Free energy of the spin-½ XYZ model on the hexagonal diamond lattice at T = 12

The infinite hexagonal diamond lattice has sites A, B, C and D in each cell (x,y,z). The bonds are A–B, A–B(−1,0,0), A–B(0,−1,0), A–D(0,0,−1), B–C, C–D, C–D(1,0,0), C–D(0,1,0) and their translates, where a bare letter means cell 0. Each site has Pauli matrices X, Y, Z, and H is the sum of XᵢXⱼ + 2 YᵢYⱼ + 4 ZᵢZⱼ over bonds. Bound f = −T ln tr e^(−H/T) per site.

Bounds are rounded outwards (lower ones down, upper ones up). Gaps and their scale Δ come from the printed numbers, and Δ is rounded up.

Cover the lattice with copies of a tile of N sites. The product of their Gibbs states gives Nf ≤ −T ln tr e^(−H_tile/T) + ⟨cut bonds⟩ (Gibbs–Bogoliubov). For a lower bound, put bonds related by H's symmetries in one class, and divide each coupling in the tile by the share of its class that the tiles keep. H is then the mean of that tiling's symmetric images, and as f is concave in H, Nf is at least the scaled tile's free energy.

The tile 1 = A, 2 = B, 3 = C, 4 = D has these levels.
even number of ↓: the characteristic polynomial has the factor E⁴ − 210E² + 576E + 945, and the levels are −15.590, −4 − √73, 4 − √65, −1.156, 4.167, −4 + √73, 4 + √65, 12.579
odd number of ↓: −2 − √41, −1 − 2√10, −3, 1 − 2√2, 1 + 2√2, −2 + √41, −1 + 2√10, 7
With them unrounded, the trace is e^(1.30) + e^(1.05) + e^(0.70) + e^(0.61) + e^(0.34) + … ≈ 20.046, and the cut bonds average zero, so f ≤ −8.9940. Scaling 1–2, 3–4 by 3 and 2–3 by 2 makes the trace e^(3.68) + e^(2.73) + e^(1.64) + e^(1.34) + e^(1.28) + … ≈ 74.854, so f ≥ −12.9467.

These are the bounds from the most compact tiles found, with times that leave out that search.
N | bonds kept | f ≥ | f ≤ | time
4 | 3 of 8 | −12.9467 | −8.9940 | 0.02 s
8 | 8 of 16 | −11.7040 | −9.2104 | 0.05 s

Now order the sites by z, then y, then x, then letter. Give each a shield, a few earlier sites, and let h be its bonds to earlier sites. By strong subadditivity, f is at least the mean over sites of ⟨h⟩ − T[S(site and shield) − S(shield)]. Each term alone is at least −T ln λmax(R), where R is e^(−h/T) traced over the site.
A has the earlier neighbours B(−1,0,0), B(0,−1,0), D(0,0,−1), and R has eigenvalues 2.158 (×4), 2.416 (×2), 3.274 (×2). Its shield then grows by D(0,1,−1).
B has the earlier neighbour A, and R = 2.158. Its shield then grows by D(0,1,−1), B(1,−1,0), D(1,0,−1).
C has the earlier neighbour B, and R = 2.158. Its shield then grows by C(−1,0,0), C(1,−1,0), C(0,−1,0).
D has the earlier neighbours C, C(−1,0,0), C(0,−1,0), and R has eigenvalues 2.158 (×4), 2.416 (×2), 3.274 (×2). Its shield then grows by D(−1,0,0).
So −3 ln(3.274 × 2.158 × 2.158 × 3.274) gives f ≥ −11.74. The Markov entropy decomposition instead minimizes that mean over density matrices that agree wherever their images under H's symmetries overlap, with shields grown to k sites. Its gap to the best tiling's f ≤ −9.2104 is given relative to Δ = 2.06, the most that the best lower bound lets f lie below −T ln 2.
k | unknown averages | f ≥ | gap/Δ | time
1 | 36 | −11.1587 | 95% | 0.3 s
2 | 39 | −10.6590 | 70% | 0.1 s
3 | 90 | −10.6460 | 70% | 0.4 s
4 | 396 | −10.3712 | 56% | 2 s

These are some uncertified averages in the density matrices that attain those bounds, with a dash where none of them holds the sites.
average | k = 1 | k = 2 | k = 4
⟨XX⟩ on A, B | −0.109 | −0.111 | −0.108
⟨YY⟩ on A, B | −0.167 | −0.153 | −0.148
⟨ZZ⟩ on A, B | −0.568 | −0.524 | −0.469
⟨XX⟩ on A, D(0,0,−1) | −0.125 | −0.097 | −0.119
⟨YY⟩ on A, D(0,0,−1) | −0.185 | −0.133 | −0.165
⟨ZZ⟩ on A, D(0,0,−1) | −0.535 | −0.537 | −0.457
⟨ZZ⟩ on B(−1,0,0), B(0,−1,0) | 0.872 | 0.530 | 0.374
⟨ZZ⟩ on B(−1,0,0), D(0,0,−1) | 0.811 | 0.503 | 0.318
⟨ZZ⟩ on A, D(0,1,−1) | – | −0.931 | −0.512

With translations as the only lattice symmetry, k = 3 gives −10.8634. For comparison, the high-temperature series −T ln 2 − 21T⁻¹ − 16T⁻² + (427/2)T⁻³ is no bound. It is set beside the bounds on f here.
T | k = 3 ≥ | tiles ≤ | series
48 | −33.742 | −33.492 | −33.714
24 | −17.666 | −17.082 | −17.523
12 | −10.646 | −9.210 | −10.055
6 | −8.739 | −5.851 | −7.115
3 | −8.690 | −4.827 | −2.950